A hexagon in the magnetic field B = 0.5

The vertices are (5, 0), (8, 1), (8, 7), (2, 8), (0, 3) and (0, 1). Bound the lowest eigenvalue λ₁ of the continuum (−i∇ − A)², with curl A = B and hard walls.

Bounds, including that on |A|, are rounded outwards (lower ones down, upper ones up). Percentages come from the printed bounds.

The flux is 0.5×52/2π = 4.14 quanta. Take A = B(−0.6y + 2.4, 0.4x − 1.5).

corner | A/B | squared
(5, 0) | (2.4, 0.5) | 6.01
(8, 1) | (1.8, 1.7) | 6.13
(8, 7) | (−1.8, 1.7) | 6.13
(2, 8) | (−2.4, −0.7) | 6.25
(0, 3) | (0.6, −1.5) | 2.61
(0, 1) | (1.8, −1.5) | 5.49

So |A| ≤ 2.5B, and by the triangle inequality no √λₙ moves faster than 2.5 per unit of B. If the bound so carried for level n exceeds Ritz value n − 1, Lehmann–Goerisch restores tight lower bounds below n. Each step thus spends at least one level. At B = 0, where Lehmann–Goerisch starts the chain from Liu's bound on a higher level, 0.36988 ≤ λ₁ ≤ 0.36990. Each row carries one bound to the next field, checks it against the Ritz value below it, and encloses λ₁ there.

at the old B | new B | carried bound | Ritz | λ₁
λ₃₁ ≥ 8.931 | 0.005 | (√8.931 − 0.0125)² ≥ 8.856 | λ₃₀ ≤ 8.663 | 0.3699 to 0.3700
λ₂₈ ≥ 7.968 | 0.01 | (√7.968 − 0.0125)² ≥ 7.897 | λ₂₇ ≤ 7.732 | 0.3699 to 0.3700
λ₂₅ ≥ 7.362 | 0.015 | (√7.362 − 0.0125)² ≥ 7.294 | λ₂₄ ≤ 6.946 | 0.3700 to 0.3701
λ₂₃ ≥ 6.740 | 0.02 | (√6.740 − 0.0125)² ≥ 6.675 | λ₂₂ ≤ 6.439 | 0.3702 to 0.3703
λ₂₁ ≥ 6.242 | 0.025 | (√6.242 − 0.0125)² ≥ 6.179 | λ₂₀ ≤ 5.988 | 0.3704 to 0.3705
λ₂₀ ≥ 5.942 | 0.03 | (√5.942 − 0.0125)² ≥ 5.881 | λ₁₉ ≤ 5.693 | 0.3706 to 0.3707
λ₁₉ ≥ 5.634 | 0.035 | (√5.634 − 0.0125)² ≥ 5.574 | λ₁₈ ≤ 5.477 | 0.3709 to 0.3710
λ₁₈ ≥ 5.414 | 0.06 | (√5.414 − 0.0625)² ≥ 5.127 | λ₁₇ ≤ 5.038 | 0.3729 to 0.3730
λ₁₇ ≥ 5.009 | 0.065 | (√5.009 − 0.0125)² ≥ 4.953 | λ₁₆ ≤ 4.842 | 0.3734 to 0.3735
λ₁₆ ≥ 4.817 | 0.08 | (√4.817 − 0.0375)² ≥ 4.653 | λ₁₅ ≤ 4.595 | 0.3753 to 0.3754
λ₁₅ ≥ 4.559 | 0.09 | (√4.559 − 0.025)² ≥ 4.452 | λ₁₄ ≤ 4.383 | 0.3767 to 0.3768
λ₁₄ ≥ 4.357 | 0.115 | (√4.357 − 0.0625)² ≥ 4.099 | λ₁₃ ≤ 4.055 | 0.3811 to 0.3812
λ₁₃ ≥ 4.028 | 0.13 | (√4.028 − 0.0375)² ≥ 3.878 | λ₁₂ ≤ 3.821 | 0.3841 to 0.3843
λ₁₂ ≥ 3.804 | 0.175 | (√3.804 − 0.1125)² ≥ 3.377 | λ₁₁ ≤ 3.333 | 0.3956 to 0.3958
λ₁₀ ≥ 3.229 | 0.205 | (√3.229 − 0.075)² ≥ 2.965 | λ₉ ≤ 2.940 | 0.4051 to 0.4052
λ₉ ≥ 2.925 | 0.235 | (√2.925 − 0.075)² ≥ 2.674 | λ₈ ≤ 2.648 | 0.4160 to 0.4161
λ₈ ≥ 2.636 | 0.27 | (√2.636 − 0.0875)² ≥ 2.359 | λ₇ ≤ 2.330 | 0.4304 to 0.4305
λ₇ ≥ 2.326 | 0.31 | (√2.326 − 0.1)² ≥ 2.030 | λ₆ ≤ 2.012 | 0.4490 to 0.4491
λ₆ ≥ 2.006 | 0.345 | (√2.006 − 0.0875)² ≥ 1.765 | λ₅ ≤ 1.736 | 0.4672 to 0.4673
λ₅ ≥ 1.732 | 0.385 | (√1.732 − 0.1)² ≥ 1.478 | λ₄ ≤ 1.466 | 0.4899 to 0.4900
λ₄ ≥ 1.463 | 0.45 | (√1.463 − 0.1625)² ≥ 1.096 | λ₃ ≤ 1.084 | 0.5309 to 0.5310
λ₃ ≥ 1.081 | 0.5 | (√1.081 − 0.125)² ≥ 0.8366 | λ₂ ≤ 0.7475 | 0.565655 to 0.565667

After 22 steps with 521 quintic functions (5.2 s), 0.565655 ≤ λ₁ ≤ 0.565667, a width of 0.0061% of the magnetic shift, which is about 0.565667 − 0.36988 = 0.195787. Also 0.7473 ≤ λ₂ ≤ 0.7475. The Landau bound λ₁ ≥ B reaches 88% of λ₁, and the diamagnetic bound, which is the field-free 0.36988, reaches 65%. Uncertified, the field-free state has the position covariance C ≈ [1.79, 0.06; 0.06, 1.68], so its shift B² det C/tr C ≈ 0.216 in the best linear gauge is 1.10 times the true one.